Second-order bounds on the occupation of 3au in biacetyl

Biacetyl, C₄H₆O₂, has the SMILES CC(=O)C(C)=O, whose order numbers its heavy atoms. The conformer taken has these (x, y, z) in Å and their images under x → −x and (y, z) → (−y, −z): C1 (0, 0.85, −1.79), C2 (0, −0.23, −0.74), O3 (0, −1.43, −0.99), H on C1 (−0.88, 1.50, −1.66), H on C1 (0, 0.40, −2.78). Ĥ is the Coulomb Hamiltonian of 32 electrons (14 more are frozen) in 18 orbitals: 4bu² 5ag² 5bu² 6ag² 6bu² 7ag² 7bu² 1au² 8ag² 1bg² 8bu² 9ag² 2au² 9bu² 2bg² 10ag² of Hartree–Fock (RHF) in cc-pVDZ, and the lowest 2 of the 13 virtual combinations closest to the STO-3G space. Its rounded integrals define a finite-basis problem, not the continuum one. Energies are in Eh, with totals counted from E(RHF) = −304.710 Eh. The Fock levels are 4bu −1.398, 5ag −1.035, 5bu −1.019 (27% on H), 6ag −0.869, 6bu −0.725, 7ag −0.691, 7bu −0.658, 1au −0.626 (23% on H), 8ag −0.607, 1bg −0.587 (38% on H), 8bu −0.584 (44% on H), 9ag −0.550 (41% on H), 2au −0.514 (24% on H), 9bu −0.501, 2bg −0.498, 10ag −0.408, 3au 0.142 and 3bg 0.298. Percentages are uncertified weights of orbitals on atoms (all H together) and, below, of vectors in excitations i → a of the RHF determinant (only the largest are listed).

ψ is the lowest of 2265 ¹Ag states (in C₂h), and A is the occupation of 3au, the number of electrons in that orbital. Operators are projected on these states. Enclose ⟨A⟩ in ψ with a width quadratic in the error of the trial states φ: the normalized Møller–Plesset wavefunctions through a given order. A sharp floor under the second level may be used. Bounds are rounded outwards. Widths are taken from the printed bounds; other table entries, intermediate steps and diagnostics use unrounded values.

As exceptions, shares of the width and ratios quoted in the text come from the printed numbers. The bound s on the sine of φ's angle to ψ is rounded up.

The one-electron matrix of A has the rounded eigenvalues 0 (×17), 1. Filling the unrounded ones from either end with 16 pairs gives A₋ = 0 ≤ A ≤ A₊ = 2. The second ¹Ag level (60% 10ag² → 3au²), rounded down, is β = 0.259. A verified Cholesky factorization of Ĥ − β plus a rank-one term proves that only ψ lies below it (this step needs the whole matrix, and is not timed below). Let E and a be the means in φ, r = (Ĥ − E)φ, σ = ‖r‖ and f = (A − a)φ. By Temple and Eckart, the sine of φ's angle to ψ is at most s = σ/√(σ² + (β − E)²).

For x ⊥ φ, subtracting [Ĥ, |x⟩⟨φ| − |φ⟩⟨x|] from A leaves ⟨A⟩ unchanged since ψ is an eigenstate (the hypervirial theorem). In φ, the mean becomes a′ = a − 2⟨r, x⟩ and the spread ρ = ‖f − Kx‖, where K is Ĥ − E projected off φ. Splitting ψ along and across φ then puts ⟨A⟩ between a′ ∓ 2sρ + s²(A∓ − a′ ∓ 2σ‖x‖), and solving Kx ≈ f removes the term linear in s.

Order 4 has E = −0.0612 and σ = 0.01147, so s = 0.01147/√(0.01147² + 0.3202²) < 0.0359. It has a = 0.08070, ‖f‖ = 0.3543 and ⟨r, f⟩ = −0.00169. On f, K has mean 0.90916 and root mean square 0.95409, so the best multiple is x = (0.90916/0.95409²) f = 0.999 f, with ρ = 0.3543×√(1 − (0.90916/0.95409)²) ≈ 0.107. With x minimizing ρ among m vectors f, Kf, …:
m | ms | ρ | ‖x‖ | a′ | 2sρ | lower | upper
0 | – | 0.354 | 0 | 0.08070 | 0.0254 | 0.055 | 0.109
1 | 16 | 0.107 | 0.354 | 0.08407 | 0.00769 | 0.076 | 0.095
2 | 36 | 0.0562 | 0.404 | 0.08497 | 0.00402 | 0.080 | 0.092
4 | 59 | 0.0167 | 0.448 | 0.08575 | 0.00120 | 0.0844 | 0.0895
8 | 90 | 0.00153 | 0.457 | 0.08582 | 0.000110 | 0.0855 | 0.0884
16 | 140 | 3.29×10⁻⁵ | 0.457 | 0.08582 | 2.36×10⁻⁶ | 0.0856 | 0.0883

At m = 8 the bounds are 0.08582 − 0.000110 − 0.00128×(0.086 + 0.010) and 0.08582 + 0.000110 + 0.00128×(1.914 + 0.010). The two terms in ρ are then 7.6% of the width, against 94% at m = 0. The last x is 38% 2bg² → 3au², 11% 2au → 3au and 9.7% 2au 2bg → 3au 3bg, and its largest contributions to a′ − a are 0.0013 (2bg² → 3au²), 0.00060 (2au 2bg → 3au 3bg) and 0.00047 (1au 2bg → 3au 3bg).

Diagonalization gives 0.0860408, from which these errors are counted. Each row uses the first m within 15% of its best width, and the last column divides its width by 0.0860, the distance from RHF's 0 to the uncertified true 0.0860 (A₋ or A₊ marks a bound no better than that):
φ | dimension | σ | s | error of a | of the last a′ | width at m = 0 | m used | lower | upper | relative width
RHF | 1 | 0.242 | 0.683 | −0.086 | −0.086 | 0.94 | 0 | A₋ | 0.94 | 11
order 1 | 181 | 0.0947 | 0.293 | −0.056 | −0.016 | 0.33 | 4 | 0.05 | 0.25 | 2.3
order 2 | 2265 | 0.0444 | 0.139 | −0.028 | −0.0038 | 0.18 | 8 | 0.079 | 0.120 | 0.48
order 3 | 2265 | 0.0223 | 0.0698 | −0.013 | −0.00091 | 0.12 | 8 | 0.084 | 0.095 | 0.13
order 4 | 2265 | 0.0115 | 0.0359 | −0.0053 | −0.00022 | 0.054 | 8 | 0.0855 | 0.0884 | 0.034
order 6 | 2265 | 0.00287 | 0.00896 | −0.00077 | −1.3×10⁻⁵ | 0.014 | 16 | 0.08602 | 0.08619 | 0.0020
order 8 | 2265 | 0.000624 | 0.00195 | −6.4×10⁻⁵ | −7.8×10⁻⁷ | 0.0030 | 16 | 0.0860395 | 0.0860475 | 9.3×10⁻⁵

For RHF the commutator gains less than 15%. From order 1 to order 8, s falls 150-fold, the plain width 110-fold and the corrected one 25000-fold. The largest changes of occupation from RHF are 1au −0.024, 2au −0.036, 2bg −0.062, 3au +0.086 and 3bg +0.050 (uncertified).

Changing C2–C4 from 1.55 Å (moving its two sides rigidly), with new orbitals, order 8 gives:
C2–C4 | RHF | range | s | m | ρ | a′ | lower | upper
1.30 Å | 0 | [0, 2] | 0.0031 | 16 | 6.0×10⁻⁵ | 0.107515 | 0.107513 | 0.107534
1.80 Å | 0 | [0, 2] | 0.0019 | 16 | 2.0×10⁻⁵ | 0.0753815 | 0.0753811 | 0.0753880

So ⟨A⟩ falls at each step from 1.30 Å to 1.80 Å.